Three to six bosons with an exponential well in one dimension: energy bounds

N bosons move in the one-dimensional continuum at zero total momentum, with H = Σpᵢ²/2m + Σv(rᵢⱼ) and
v(r) = −10 exp(−r).
Units are ħ = m = 1. Bound the ground-state energy E for N = 3 to 6, and decide which clusters are stable.

Bounds and ranges are rounded outwards (lower ends down, upper ends up), with pair levels rounded down, and ⟨h⟩ and its terms up. Percentages come from the printed numbers, and those after ≤ are rounded up.

Pair bounds. E is at least the number of pairs times the lowest level of h = −a∇² + v. Dropping each pair's overall motion gives a = 1/(N − 1); the Hall–Post identity Σ(pᵢ − pⱼ)² = NΣpᵢ² − (Σpᵢ)² drops nothing and gives a = 2/N. From above, exp(−Σrᵢⱼ²/2Ns) gives each pair ⟨h⟩ = a/4s + ⟨v⟩. Percentages are gaps to the best upper bound, relative to its size.

N = 3. With a = 0.5, E ≥ 3 × (−6.7381) = −20.2143 (4.4%); with a ≈ 0.6667, E ≥ 3 × (−6.4619) = −19.3857 (0.16%, 0.01 s). At s = 0.165, E ≤ 3 × (1.011 − 7.434) = −19.269; a function of Σrᵢⱼ² reaches −19.351.

N = 4. With a ≈ 0.3333, E ≥ 6 × (−7.0980) = −42.5880 (5.6%); with a = 0.5, E ≥ 6 × (−6.7381) = −40.4286 (0.20%, <0.01 s). At s = 0.132, E ≤ 6 × (0.9470 − 7.6524) = −40.2324; a function of Σrᵢⱼ² reaches −40.3364.

N = 5. With a = 0.25, E ≥ 10 × (−7.333) = −73.330 (5.9%); with a = 0.4, E ≥ 10 × (−6.941) = −69.410 (0.23%, 0.03 s). At s = 0.112, E ≤ 10 × (0.8929 − 7.8037) = −69.1080; a function of Σrᵢⱼ² reaches −69.2355.

N = 6. With a = 0.2, E ≥ 15 × (−7.504) = −112.560 (5.9%); with a ≈ 0.3333, E ≥ 15 × (−7.098) = −106.470 (0.22%, 0.02 s). At s = 0.0971, E ≤ 15 × (0.8583 − 7.9291) = −106.0620; a function of Σrᵢⱼ² reaches −106.2100.

Upper bounds from sums of K Gaussians exp(−Σcᵢⱼrᵢⱼ²), symmetrized as needed:
system | K | E ≤ | gap to the best lower bound | time
N = 3 | 1 | −19.27 | 0.60% | 0.01 s
N = 3 | 4 | −19.354 | 0.16% | 0.08 s
N = 3 | 12 | −19.354 | 0.16% | 0.4 s
N = 3 | 32 | −19.354 | 0.16% | 1.6 s
N = 4 | 1 | −40.23 | 0.49% | <0.01 s
N = 4 | 4 | −40.348 | 0.20% | 0.3 s
N = 4 | 10 | −40.348 | 0.20% | 1.2 s
N = 4 | 24 | −40.348 | 0.20% | 7.4 s
N = 5 | 1 | −69.10 | 0.45% | 0.03 s
N = 5 | 2 | −69.25 | 0.23% | 0.6 s
N = 5 | 6 | −69.25 | 0.23% | 5.5 s
N = 5 | 14 | −69.25 | 0.23% | 28 s
N = 6 | 1 | −106.06 | 0.39% | 0.2 s
N = 6 | 2 | −106.24 | 0.22% | 8.4 s
N = 6 | 4 | −106.24 | 0.22% | 34 s
N = 6 | 7 | −106.24 | 0.22% | 96 s
Temple's inequality is not used, as it needs ⟨H²⟩, which for this potential and these states was not available in closed form.

Uncertified moments, in h's lowest level / in the last trial state:
N | ⟨T⟩ | rms r | R: probability of r < R
3 | 2.970 / 2.985 | 0.4208 / 0.4166 | 0.048: 0.101 / 0.099; 0.26: 0.496 / 0.491; 0.84: 0.948 / 0.952
4 | 5.579 / 5.616 | 0.3752 / 0.3703 | 0.043: 0.101 / 0.098; 0.23: 0.492 / 0.484; 0.75: 0.949 / 0.954
5 | 8.833 / 8.900 | 0.3439 / 0.3388 | 0.039: 0.099 / 0.096; 0.22: 0.508 / 0.499; 0.69: 0.950 / 0.955
6 | 12.69 / 12.79 | 0.3205 / 0.3155 | 0.037: 0.101 / 0.097; 0.2: 0.497 / 0.487; 0.64: 0.949 / 0.955
Dividing ⟨h⟩'s excess by h's even-parity gap bounds the chance that a pair is outside that level: (−6.45133 + 6.4619)/5.1633 ≤ 0.21% for N = 3, (−6.72466 + 6.7381)/4.9984 ≤ 0.27% for N = 4, (−6.9250 + 6.941)/4.845 ≤ 0.34% for N = 5 and (−7.0826 + 7.098)/4.707 ≤ 0.33% for N = 6.

Results. Two particles have energy in [−6.0433, −6.0432]. For N = 3, −19.3857 ≤ E ≤ −19.354: it is 13.310 to 13.343 below its lowest break-up threshold. For N = 4, −40.4286 ≤ E ≤ −40.348: it is 20.96 to 21.08 below its lowest break-up threshold. For N = 5, −69.410 ≤ E ≤ −69.25: it is 28.82 to 29.07 below its lowest break-up threshold. For N = 6, −106.470 ≤ E ≤ −106.24: it is 36.83 to 37.22 below its lowest break-up threshold.